Exactly solvable pieces for the SU(3) Heisenberg model on a modulated face-centred cubic lattice, J = (1, 1/3, 1/2, 1/3)

SU(3) spins, each with three colours, sit on an infinite face-centred cubic lattice with a periodic pattern of couplings. Its 3D cell has four sites (A1 to A4), and A3(0,1,−1) is A3 shifted by (0,1,−1) cells. Each cell's 24 bonds form four symmetry classes:
class 1, J₁ = 1: A1–A4, A2–A3(0,1,−1) (making dimers)
class 2, J₂ = 1/3: A1–A2, A1–A2(1,0,0), A1–A2(0,0,1), A1–A2(1,0,1), A1–A3, A1–A3(1,0,0), A1–A3(0,1,0), A1–A3(1,1,0), A2–A4, A2–A4(−1,0,0), A2–A4(0,1,0), A2–A4(−1,1,0), A3–A4, A3–A4(−1,0,0), A3–A4(0,0,1), A3–A4(−1,0,1) (making a connected net)
class 3, J₃ = 1/2: A1–A4(0,1,0), A1–A4(0,0,1), A2–A3(0,1,0), A2–A3(0,0,−1) (making chains)
class 4, J₄ = 1/3: A1–A4(0,1,1), A2–A3 (making dimers)
H = Σ J Pᵢⱼ counts each bond once, and Pᵢⱼ swaps two sites' colours. Bound the ground-state energy per site, e.

Decimal bounds are rounded outwards (lower ones down, upper ones up). Gaps and percentages come from the printed numbers.

Let pₖ be the mean of ⟨P⟩ over class k. The classes have 1/2, 4, 1 and 1/2 bonds per site, so e = (1/2)p₁ + (4/3)p₂ + (1/2)p₃ + (1/6)p₄. An operator inequality on a small piece, averaged over its symmetry copies, constrains p₁, p₂, p₃ and p₄ in any state. Minimizing e under such constraints gives a lower bound. A piece's sites are numbered as listed. The sum C of all swaps within a set equals Σ (column − row) over the boxes of its Young diagram, which has at most three rows, and subsets' diagrams combine by the Littlewood–Richardson rule. Diagrams are given by row lengths, in the order of the C terms.

Single bonds allow −1 ≤ p₁, p₂, p₃, p₄ ≤ 1, so e ≥ −5/2, with the optimum p = (−1, −1, −1, −1).

Stars.
(a) On the four-arm star {A1, A4, A4(0,1,0), A4(0,0,1), A4(0,1,1)}, P₁₂+P₁₃+P₁₄+P₁₅ = C(1…5) − C(2…5) has minimum −2, at [2,2,1] [2,2] (C = −2, 0) and [3,1,1] [3,1] (C = 0, 2), and next −1, at [4,1] [4] (C = 5, 6). Its bonds 1–2 (class 1), 1–3, 1–4 (class 3) and 1–5 (class 4) give p₁ + 2p₃ + p₄ ≥ −2, which the last optimum's −4 violates.
(b) On the eleven-arm star {A1, A2, A3, A4, A2(1,0,0), A2(0,0,1), A3(1,0,0), A3(0,1,0), A4(0,1,0), A4(0,0,1), A2(1,0,1), A3(1,1,0)}, P₁₂+P₁₃+P₁₄+P₁₅+P₁₆+P₁₇+P₁₈+P₁₉+P₁,₁₀+P₁,₁₁+P₁,₁₂ = C(1…12) − C(2…12) has minimum −2, at [6,5,1] [6,5] (C = 18, 20), [7,4,1] [7,4] (C = 21, 23), [8,3,1] [8,3] (C = 26, 28) and others, and next −1. Its one class-1, eight class-2 and two class-3 bonds give p₁ + 8p₂ + 2p₃ ≥ −2, which the last optimum's −11 violates.
(c) On the twelve-arm star {A1, A2, A3, A4, A2(1,0,0), A2(0,0,1), A3(1,0,0), A3(0,1,0), A4(0,1,0), A4(0,0,1), A2(1,0,1), A3(1,1,0), A4(0,1,1)}, P₁₂+P₁₃+P₁₄+P₁₅+P₁₆+P₁₇+P₁₈+P₁₉+P₁,₁₀+P₁,₁₁+P₁,₁₂+P₁,₁₃ = C(1…13) − C(2…13) has minimum −2, at [6,6,1] [6,6] (C = 22, 24), [7,5,1] [7,5] (C = 24, 26), [8,4,1] [8,4] (C = 28, 30) and others, and next −1. Its one class-1, eight class-2, two class-3 and one class-4 bonds give p₁ + 8p₂ + 2p₃ + p₄ ≥ −2, which the last optimum's −12 violates.
By p₁ ≥ −1, (a), (b) and (c), e = (1/4)p₁ + (1/12)(p₁ + 2p₃ + p₄) + (1/12)(p₁ + 8p₂ + 2p₃) + (1/12)(p₁ + 8p₂ + 2p₃ + p₄) ≥ −1/4 − 1/6 − 1/6 − 1/6 = −3/4, now at p = (−1, 0, −1/2, 0).

Simplices.
(d) On the tetrahedron {A1, A2, A3(0,1,0), A4(0,1,0)}, P₁₂+P₁₃+P₁₄+P₂₃+P₂₄+P₃₄ = C(1…4) has minimum −2, at [2,1,1], and next 0, at [2,2]. Its bonds 1–2, 1–3, 2–4, 3–4 (class 2) and 1–4, 2–3 (class 3) give 4p₂ + 2p₃ ≥ −2, which the last optimum's −1 satisfies.
They gain nothing, as p = (−1, 0, −1/2, 0) still satisfies all 4 inequalities kept for these pieces. The others aren't listed here.

Complete multipartite pieces.
(e) On the square {A1, A2, A4, A3(0,1,0)} (opposite corners first), P₁₃+P₁₄+P₂₃+P₂₄ = C(1…4) − C(3,4) − C(1,2) has minimum −2, at [2,1,1] [2] [1,1] (C = −2, 1, −1) and [2,2] [2] [2] (C = 0, 1, 1), up to swapping like groups of sites, and next 0, for example at [2,1,1] [1,1] [1,1] (C = −2, −1, −1). Its bonds 1–3 (class 1), 1–4, 2–3 (class 2) and 2–4 (class 3) give p₁ + 2p₂ + p₃ ≥ −2, which the last optimum's −3/2 satisfies.
They gain nothing, as p = (−1, 0, −1/2, 0) still satisfies all 17 inequalities kept for these pieces. The others aren't listed here.

Pieces with weighted inner bonds gain nothing, as p = (−1, 0, −1/2, 0) still satisfies all 271 inequalities kept for these pieces, which aren't listed here.

Trial states give upper bounds.
A group of n sites, antisymmetrized in n colours, has P = −1 inside. Between groups of n and m sites with s colours in common, ⟨P⟩ = s/(nm).
Colour {A1, A4} with 1,2, {A2, A3(0,1,−1)} with 2,3, {A3, A2(0,−1,1)} with 1,3, {A1(0,0,1), A4(0,0,1)} with 2,3, {A3(0,0,1), A2(0,−1,2)} with 1,2 and {A1(0,0,2), A4(0,0,2)} with 1,3, and repeat by (1,0,0), (0,1,0) and (0,0,3). Then p₁ = −1, p₂ = 1/4, p₃ = (6 × 1/4 + 6 × 1/2)/12 = 3/8 and p₄ = 1/4, so e ≤ 1/16 = 0.0625.
Random colours have e = 5/6, and the trial state gains 37/48 on that.

Each row keeps the pieces above it, except in the last column. Gaps run from the exact fractions above to the 1/16 of the trial state, relative to that gain.
pieces added | inequalities kept for these pieces (the strongest for each left side) | e ≥ | gap | e ≥ from these and single bonds
single bonds | 8 | −2.5000 | 332% | −2.5000
stars | 35 | −0.7500 | 105% | −0.7500
simplices | 4 | −0.7500 | 105% | −1.1667
complete multipartite pieces | 17 | −0.7500 | 105% | −1.0417
pieces with weighted inner bonds | 271 | −0.7500 | 105% | −0.9207
The last column also rests on:
  p₁ + 4p₂ + p₄ ≥ −2, from equal weights on the tetrahedron {A1, A2, A3, A4}
  p₁ + 5p₂ + 2p₃ + p₄ ≥ −3, from equal weights on the complete multipartite graph of 1 + 1 + 4 sites {A1, A2, A3, A4, A3(0,1,0), A4(0,1,0)}
  p₁ + 8p₂ ≥ −3, from equal weights on the complete multipartite graph of 1 + 1 + 4 sites {A1, A4, A2, A3, A2(1,0,0), A3(1,0,0)}
  2p₁ + 7p₂ + 4p₃ ≥ −5, from weights 2 (1–3, 1–4, 1–5, 2–3, 2–4, 2–5) and 1 (1–2) on the 5-site piece {A1, A2, A4, A3(0,1,0), A4(0,1,0)}
  5p₁ + 6p₂ + 5p₃ ≥ −8, from weights 5 (3–4, 3–5) and 1 (1–3, 1–4, 1–5, 2–3, 2–4, 2–5) on the square pyramid {A1, A1(1,0,0), A3(1,1,0), A2(1,0,0), A2(1,0,1)}
  10p₂ + 8p₃ ≥ −6, from weights 3 (1–2, 1–3, 1–4, 1–5) and 2 (3–4, 3–5, 4–5) on the 5-site piece {A1, A4(0,0,1), A2, A3(0,1,0), A4(0,1,0)}
  5p₁ + 10p₂ + 3p₄ ≥ −6, from weights 3 (1–2, 1–3, 1–4, 1–5) and 2 (3–4, 3–5, 4–5) on the 5-site piece {A1, A4, A2(0,0,1), A3(0,1,0), A4(0,1,1)}
  for simplices, e = (5/12)p₁ + (1/12)p₄ + (1/4)(4p₂ + 2p₃) + (1/12)(p₁ + 4p₂ + p₄) ≥ −5/12 − 1/12 − 1/2 − 1/6 = −7/6
  for complete multipartite pieces, e = (7/48)p₁ + (1/6)(p₁ + 2p₂ + p₃) + (1/6)(p₁ + 5p₂ + 2p₃ + p₄) + (1/48)(p₁ + 8p₂) ≥ −7/48 − 1/3 − 1/2 − 1/16 = −25/24
  for pieces with weighted inner bonds, e = (59/756)(2p₁ + 7p₂ + 4p₃) + (5/378)(5p₁ + 6p₂ + 5p₃) + (23/1512)(10p₂ + 8p₃) + (1/18)(5p₁ + 10p₂ + 3p₄) ≥ −295/756 − 20/189 − 23/252 − 1/3 = −58/63
Of the inequalities kept in all rows together, 315 aren't printed above, as no bound in the table needs them.

So −0.7500 ≤ e ≤ 0.0625. The trial state leaves slack 0 in p₁ ≥ −1, 2 in (a), 15/4 in (b) and 4 in (c). Multiplied by 1/4, 1/12, 1/12 and 1/12, that is 0%, 21%, 38% and 41% of the gap of 13/16. With e ≤ 1/16, single bonds and the lettered inequalities force −0.586 ≤ p₂ ≤ 0.672.

With unweighted pieces alone, the bound depends on the number of colours as follows:
colours | inequalities that decide | e ≥
2 | p₁ + 2p₃ ≥ −1 (three-arm star); 2p₂ + p₃ ≥ 0 (triangle); p₁ + 2p₂ ≥ 0 (triangle); p₁ + 4p₂ + 2p₃ + p₄ ≥ 0 (square pyramid) | −1/18
3 | p₁ ≥ −1 (bond); p₁ + 2p₃ + p₄ ≥ −2 (four-arm star); p₁ + 8p₂ + 2p₃ ≥ −2 (eleven-arm star); p₁ + 8p₂ + 2p₃ + p₄ ≥ −2 (twelve-arm star) | −3/4
4 | p₁ ≥ −1 (bond); p₁ + 2p₃ + p₄ ≥ −3 (four-arm star); p₁ + 8p₂ + 2p₃ ≥ −3 (eleven-arm star); p₁ + 8p₂ + 2p₃ + p₄ ≥ −3 (twelve-arm star) | −1
5 | p₁ ≥ −1 (bond); p₃ ≥ −1 (bond); p₁ + 8p₂ + 2p₃ + p₄ ≥ −4 (twelve-arm star) | −7/6
6 | p₁ ≥ −1 (bond); p₃ ≥ −1 (bond); p₁ + 8p₂ + 2p₃ + p₄ ≥ −5 (twelve-arm star) | −4/3
8 | p₁ ≥ −1 (bond); p₃ ≥ −1 (bond); p₁ + 8p₂ + 2p₃ + p₄ ≥ −7 (twelve-arm star) | −5/3